Building Bazley's bound for ¹A′, ³A′ and ³A″ in He₂H³⁺ (triangle with sides R and 3R/2 at 120°, R = 1.25 bohr)

Two electrons move in the continuum around fixed nuclei: He(1) is a distance R from He(2) and H is 3R/2 from it, at an angle of 120°, where R = 1.25. In atomic units Ĥ = h₁ + h₂ + 1/r₁₂, with h = −∇²/2 − 2/r_He(1) − 2/r_He(2) − 1/r_H. Energies omit the nuclear repulsion, 4/1.25 + 2/1.875 + 2/2.724 ≈ 5.001. The point group is Cs, with He(1) at (0.99, 0, 0), He(2) at (−0.19, −0.41, 0) and H at (−1.61, 0.82, 0). In each of the sectors ¹A′ (totally symmetric), ³A′ and ³A″ (transforming like z), the levels are E₀ ≤ E₁ ≤ …, with each multiplet counted once. Which configurations carry the lower bound on E₀?

Bounds are rounded outwards (lower ones down, upper ones up). Gaps and percentages come from the printed numbers.

The states of h below −0.617 are counted by the eigenvalues above 1 of its Birman–Schwinger kernel. Expanding that in 1950 Sturmians, with a bound on the rest, shows that eigenvalue number 30 is at most 0.974, so there are only 29: 19×a′ + 10×a″. Gaussian orbitals |i⟩ approximate those, and 6×a′ + 2×a″ more, marked °, allow for correlation. Bounds on their residuals prove h ≥ Σ eᵢ|i⟩⟨i| − 0.617(1 − P), where P projects on all 37. These are the main ones used below, with their radius about the centre of charge, their mean inverse distance from each kind of centre (which shows where they sit) and their e:

orbital | √⟨r²⟩ | ⟨1/r_He(1)⟩ | ⟨1/r_He(2)⟩ | ⟨1/r_H⟩ | e
1a′ | 0.949 | 1.42 | 1.61 | 0.47 | −4.435
2a′ | 1.21 | 1.54 | 1.35 | 0.47 | −3.234
3a′ | 1.73 | 0.55 | 0.75 | 0.95 | −2.264
1a″ | 1.67 | 0.69 | 0.74 | 0.43 | −2.040
4a′ | 2.1 | 0.60 | 0.69 | 0.59 | −1.846
5a′ | 2.4 | 0.63 | 0.49 | 0.52 | −1.551
6a′ | 2.3 | 0.54 | 0.57 | 0.50 | −1.404
2a″ | 2.5 | 0.50 | 0.48 | 0.46 | −1.315
7a′ | 2.9 | 0.54 | 0.51 | 0.32 | −1.287
4a″ | 3.5 | 0.37 | 0.40 | 0.29 | −1.050
10a′ | 4.1 | 0.32 | 0.38 | 0.32 | −0.956
10a″ | 6.0 | 0.23 | 0.24 | 0.19 | −0.635
20a′° | 2.7 | 0.68 | 1.10 | 0.52 | −0.498
22a′° | 2.8 | 1.13 | 0.60 | 0.84 | −0.282
12a″° | 3.0 | 0.67 | 0.98 | 0.39 | −0.085

Without repulsion a configuration has its bare energy, the sum of its e. A state with an electron outside P is only known to lie above −4.435 − 0.617 = −5.052, a ceiling on every bound from these orbitals. Bazley's projection restores part of the repulsion: by Cauchy–Schwarz, 1/r₁₂ is at least the operator that is (Q r₁₂ Q)⁻¹ on a set Q of configurations and 0 elsewhere, so that replacement lowers every level. A bound is set either by an eigenvalue of the matrix inside Q or by something left outside. Q starts from the lowest configuration. Each later step adds the lowest one outside if that holds the bound down, and otherwise the one that gains most at that step. The first few give a certificate: with their bare energies D on a diagonal and a rounded matrix M ≥ Q r₁₂ Q, completing squares in D + M⁻¹ − x leaves as many negative ones as there are eigenvalues below x. That is done with the exact M⁻¹ and shown rounded, without terms under 0.0005, and rounding M and x can leave it a little below the table's row for the same configurations. The conclusions use each table's last row, and not these short certificates.

¹A′ has 25·26/2 (a′⊗a′) + 12·13/2 (a″⊗a″) = 403 configurations. From above, 256 correlated Gaussians give −7.7909, which leaves 1.0791 to recover from bare (1a′)².

added to Q | its bare energy | bound set by | E₀ ≥ | recovered
(1a′)² | −4.435 − 4.435 = −8.870 | Q's matrix | −7.978 | 82.7%
(2a′)² | −3.234 − 3.234 = −6.468 | Q's matrix | −7.946 | 85.6%
1a′ 4a′ | −4.435 − 1.846 = −6.281 | Q's matrix | −7.935 | 86.6%
1a′ 5a′ | −4.435 − 1.551 = −5.986 | Q's matrix | −7.928 | 87.3%
1a′ 20a′° | −4.435 − 0.498 = −4.933 | Q's matrix | −7.922 | 87.9%
1a′ 10a′ | −4.435 − 0.956 = −5.391 | Q's matrix | −7.914 | 88.6%
1a′ 22a′° | −4.435 − 0.282 = −4.717 | Q's matrix | −7.909 | 89.1%
all 403 |  | Q's matrix | −7.847 | 94.8%

For the first three, with x = −7.936:

rows of M | rows of M⁻¹, to four decimals | diagonal of D + M⁻¹ − x
1.121  −0.287  −0.198 | 0.9531  0.1825  0.0809 | 0.0191
−0.287  1.438  0.137 | 0.1825  0.7349  −0.0319 | 2.2029
−0.198  0.137  2.024 | 0.0809  −0.0319  0.5041 | 2.1591

The quadratic form is about 2.203(v₂ + 0.083v₁ − 0.014v₃)² + 2.159(v₃ + 0.039v₁)² + 0.0007v₁². Outside Q nothing is below 1a′ 2a′ at −7.669, so E₀ ≥ −7.936, against the table's −7.935.

³A′ has 25·24/2 (a′⊗a′) + 12·11/2 (a″⊗a″) = 366 configurations. From above, 256 correlated Gaussians give −6.9649, which leaves 0.7041 to recover from bare 1a′ 2a′.

added to Q | its bare energy | bound set by | E₀ ≥ | recovered
1a′ 2a′ | −4.435 − 3.234 = −7.669 | Q's matrix | −7.041 | 89.2%
2a′ 4a′ | −3.234 − 1.846 = −5.080 | Q's matrix | −7.034 | 90.2%
2a′ 6a′ | −3.234 − 1.404 = −4.638 | Q's matrix | −7.030 | 90.8%
1a′ 7a′ | −4.435 − 1.287 = −5.722 | Q's matrix | −7.027 | 91.2%
2a′ 20a′° | −3.234 − 0.498 = −3.732 | Q's matrix | −7.024 | 91.6%
2a′ 10a′ | −3.234 − 0.956 = −4.190 | Q's matrix | −7.020 | 92.2%
2a′ 3a′ | −3.234 − 2.264 = −5.498 | Q's matrix | −7.018 | 92.5%
all 366 |  | Q's matrix | −6.984 | 97.3%

For the first three, with x = −7.031:

rows of M | rows of M⁻¹, to four decimals | diagonal of D + M⁻¹ − x
1.591  −0.218  −0.168 | 0.6410  0.0601  0.0403 | 0.0030
−0.218  2.257  0.100 | 0.0601  0.4495  −0.0138 | 2.4005
−0.168  0.100  2.521 | 0.0403  −0.0138  0.3999 | 2.7929

The quadratic form is about 2.793(v₃ + 0.014v₁ − 0.005v₂)² + 2.400(v₂ + 0.025v₁)² + 0.0009v₁². Outside Q nothing is below 1a′ 3a′ at −6.699, so E₀ ≥ −7.031, against the table's −7.030.

³A″ has 25·12 (a′⊗a″) = 300 configurations. From above, 256 correlated Gaussians give −5.8673, which leaves 0.6077 to recover from bare 1a′ 1a″.

added to Q | its bare energy | bound set by | E₀ ≥ | recovered
1a′ 1a″ | −4.435 − 2.040 = −6.475 | Q's matrix | −5.929 | 89.8%
1a′ 4a″ | −4.435 − 1.050 = −5.485 | Q's matrix | −5.920 | 91.3%
1a′ 12a″° | −4.435 − 0.085 = −4.520 | Q's matrix | −5.916 | 92.0%
1a′ 10a″ | −4.435 − 0.635 = −5.070 | Q's matrix | −5.912 | 92.6%
1a″ 5a′ | −2.040 − 1.551 = −3.591 | Q's matrix | −5.909 | 93.1%
2a′ 2a″ | −3.234 − 1.315 = −4.549 | Q's matrix | −5.905 | 93.8%
1a″ 4a′ | −2.040 − 1.846 = −3.886 | Q's matrix | −5.903 | 94.1%
all 300 |  | Q's matrix | −5.882 | 97.6%

For the first three, with x = −5.917:

rows of M | rows of M⁻¹, to four decimals | diagonal of D + M⁻¹ − x
1.831  −0.411  −0.157 | 0.5677  0.0763  0.0515 | 0.0097
−0.411  3.364  −0.452 | 0.0763  0.3152  0.0644 | 0.7472
−0.157  −0.452  2.398 | 0.0515  0.0644  0.4325 | 1.8295

The quadratic form is about 1.830(v₃ + 0.028v₁ + 0.035v₂)² + 0.745(v₂ + 0.100v₁)² + 0.0008v₁². Outside Q nothing is below 1a′ 2a″ at −5.750, so E₀ ≥ −5.917, against the table's −5.916.

Taking out of the full Q every configuration with an orbital of one symmetry lowers the bounds by:

orbitals | ¹A′ | ³A′ | ³A″
a′ | 1.023 (to bare (1a′)²) | 0.685 (to bare 1a′ 2a′) | 0.593 (to bare 1a′ 1a″)
a″ | 0.012 | 0.002 | 0.593 (to bare 1a′ 1a″)

The full bounds took 18 s. In the vector that attains each (uncertified), the slack comes from the projected repulsion and from replacing h by e. Those two parts reach from the unrounded bound up to that vector's own true energy, and so need not add up to the gap to the Gaussians' upper bound. That gap is also given relative to the ionization energy (the ion's ground energy, from a separate trial function, less this level's upper bound: −4.431 + 7.790 = 3.359 for ¹A′, −4.431 + 6.964 = 2.533 for ³A′, −4.431 + 5.867 = 1.436 for ³A″).

sector | leading weights | true − projected repulsion | ⟨h₁ + h₂⟩ − bare | gap
¹A′ | (1a′)² 0.977, (2a′)² 0.011, 1a′ 4a′ 0.0033 | 1.0132 − 0.9596 = 0.0536 | 0.0103 | 0.0561 (1.7%)
³A′ | 1a′ 2a′ 0.992 | 0.6766 − 0.6670 = 0.0096 | 0.0102 | 0.0191 (0.75%)
³A″ | 1a′ 1a″ 0.974, 1a′ 4a″ 0.015, 1a′ 2a″ 0.0027 | 0.5735 − 0.5629 = 0.0106 | 0.0059 | 0.0147 (1.0%)